Closed-form bounds for a C₁₂H₁₂ hydrocarbon with one square in the Hubbard model

The molecule is C₁₂H₁₂, with the SMILES C=CC(=C)C=C1C=C(C=C)C1=C. Its 12 carbons, numbered in that order, have one π orbital each, and the 12 bonds are 1–2–3–4, 5–6–7–8–9–10, 11–12, 3–5, 6–11 and 8–11. The Hamiltonian is H = −t Σ hᵢⱼ + U Σ nᵢ↑nᵢ↓, where hᵢⱼ = Σσ (c†ᵢσ cⱼσ + h.c.) hops along a bond. Here t = 1 and U = 3, so energies are in units of t.

We bracket E₀, the lowest energy of this finite lattice model with 12 π electrons, from the bond graph and its spectrum. Working figures are rounded, while bounds come from interval arithmetic.

Bounds are rounded outwards (lower ones down, upper ones up), and working figures to the nearest. Gaps and percentages come from the printed bounds, and a percentage after “at least” is rounded down.

The graph is bipartite, with the six atoms 1, 3, 6, 8, 10 and 12 on one sublattice and six on the other, so by Lieb's theorem the ground state has spin 0. Its adjacency matrix A has no zero eigenvalues, and the eigenvalues are ±x, where y = x² solves y⁶ − 12y⁵ + 48y⁴ − 78y³ + 53y² − 14y + 1 = 0. So x = 2.3936, 1.8615, 1.2547, 0.8482, 0.6333 and 0.3330. Dropping the repulsion gives E₀ ≥ −2Σx ≥ −14.649.

Langer and Mattis's bound splits H − 9 by spin, into two copies of Tσ + 0.75Σsᵢ(nᵢσ − ½), where Tσ is one spin's hopping and sᵢ = 2nᵢ,−σ − 1 = ±1 is conserved. With s the diagonal matrix of those signs, each is at least −½tr√(A² + 0.5625 − 0.75(As + sA)). Changing sign on one sublattice reverses only the last term, so by concavity it can be dropped:
E₀ ≥ 9 − tr√(A² + 0.5625) ≈ 9 − 2(2.5084 + 2.0069 + 1.4618 + 1.1322 + 0.9816 + 0.8206) = −8.8230, and the certified bound is E₀ ≥ −8.823.

Counting closed walks avoids the eigenvalues. From tr A² = 24, Jensen's inequality gives E₀ ≥ 9 − 12√(2 + 0.5625) ≥ −10.210. The graph has 12 bonds, 16 two-bond paths, 20 three-bond paths, four three-armed stars, one 4-cycle and three tailed 4-cycles, so tr A⁴ = 2×12 + 4×16 + 8×1 = 96 and tr A⁶ = 2×12 + 12×16 + 6×20 + 12×4 + 48×1 + 12×3 = 468. The Gauss rule with these moments of y = x² has nodes at the roots of 4y² − 23y + 14, 0.692 and 5.058, with weights 8.405 and 3.595. It can only overestimate √(y + 0.5625), whose fourth derivative is negative, so E₀ ≥ −8.937, which recovers 92% of the 1.387 that Jensen lost.

For upper bounds, let the two spins fill the negative levels of −A with opposite staggered potentials ±Δ. At Δ = 1, with ω = √(x² + Δ²), each eigenvalue ±x contributes −x²/ω to the hopping energy and Δ/ω to the total staggered moment.

x | eigenvalues | ω | x²/ω | Δ/ω
2.3936 | 2 | 2.5941 | 2.2086 | 0.3855
1.8615 | 2 | 2.1131 | 1.6399 | 0.4732
1.2547 | 2 | 1.6045 | 0.9812 | 0.6232
0.8482 | 2 | 1.3113 | 0.5486 | 0.7626
0.6333 | 2 | 1.1837 | 0.3388 | 0.8448
0.3330 | 2 | 1.0540 | 0.1052 | 0.9488

The hopping energy is −11.6446, and the moment per atom is m = 0.67302. Each atom's double occupancy is (1 − mᵢ²)/4, and uneven moments only lower the total, so this spin-density wave's repulsion is at most 9(1 − m²) ≈ 4.9234, and E₀ ≤ −6.721. A self-consistent unrestricted determinant reaches −6.791, with |n↑ − n↓| = 0.81 (4), 0.78 (10, 12), 0.77 (1), 0.72 (7), 0.65 (5), 0.63 (2), 0.61 (9), 0.59 (8), 0.58 (6, 11) and 0.51 (3) on the atoms in brackets.

The free determinant Φ can also be mixed with Σ(nᵢ↑ − ½)(nᵢ↓ − ½)Φ. Φ's bond orders pᵢⱼ = (sign A)ᵢⱼ are 0.912 (1–2), 0.402 (2–3), 0.789 (3–4), 0.456 (3–5), 0.746 (5–6), 0.455 (6–7), 0.324 (6–11), 0.678 (7–8), 0.469 (8–9), 0.345 (8–11), 0.871 (9–10) and 0.878 (11–12). Before rounding, they have Σp⁴ = 3.079 over all pairs and Σp³ = 3.745 over bonds. By Wick's theorem the new state has norm² v = (12 + 2×3.079)/16 = 1.135, and lies (14.649 + 2×3.745)/(4v) = 4.876 above Φ. This two-state mixture has about −5.649 + 2.438 − √(2.438² + 9v), and gives E₀ ≤ −7.230.

A product of singlets puts the two-electron ground state on 1–2, 3–4, 5–6, 7–8, 9–10 and 11–12 (1.5 − √6.25 = −1.0000 each). The other six bonds average to zero, so E₀ ≤ −6.000.

With the two-state mixture, −8.823 ≤ E₀ ≤ −7.230, a gap of 22% of that state's binding energy from separate atoms. A Lanczos vector over 853,776 determinants reaches −8.015, so at least 49% of that gap is on the upper side. Redoing the closed-form constructions at other U, with Δ retuned (to 0, the free determinant, for U ≤ 1), gives:

U | E₀ ≥ | ≤ spin-density wave | ≤ two-state mixture | ≤ product of singlets | gap to the best of these
0.5 | −13.264 | −13.148 | −13.206 | −10.593 | 0.44%
1 | −12.092 | −11.648 | −11.871 | −9.369 | 1.9%
2 | −10.232 | −8.749 | −9.448 | −7.416 | 8.3%
4 | −7.722 | −5.386 | −5.119 | −4.970 | 43%
8 | −5.021 | −2.910 | 2.926 | −2.832 | 73%
16 | −2.837 | −1.488 | 18.572 | −1.477 | 91%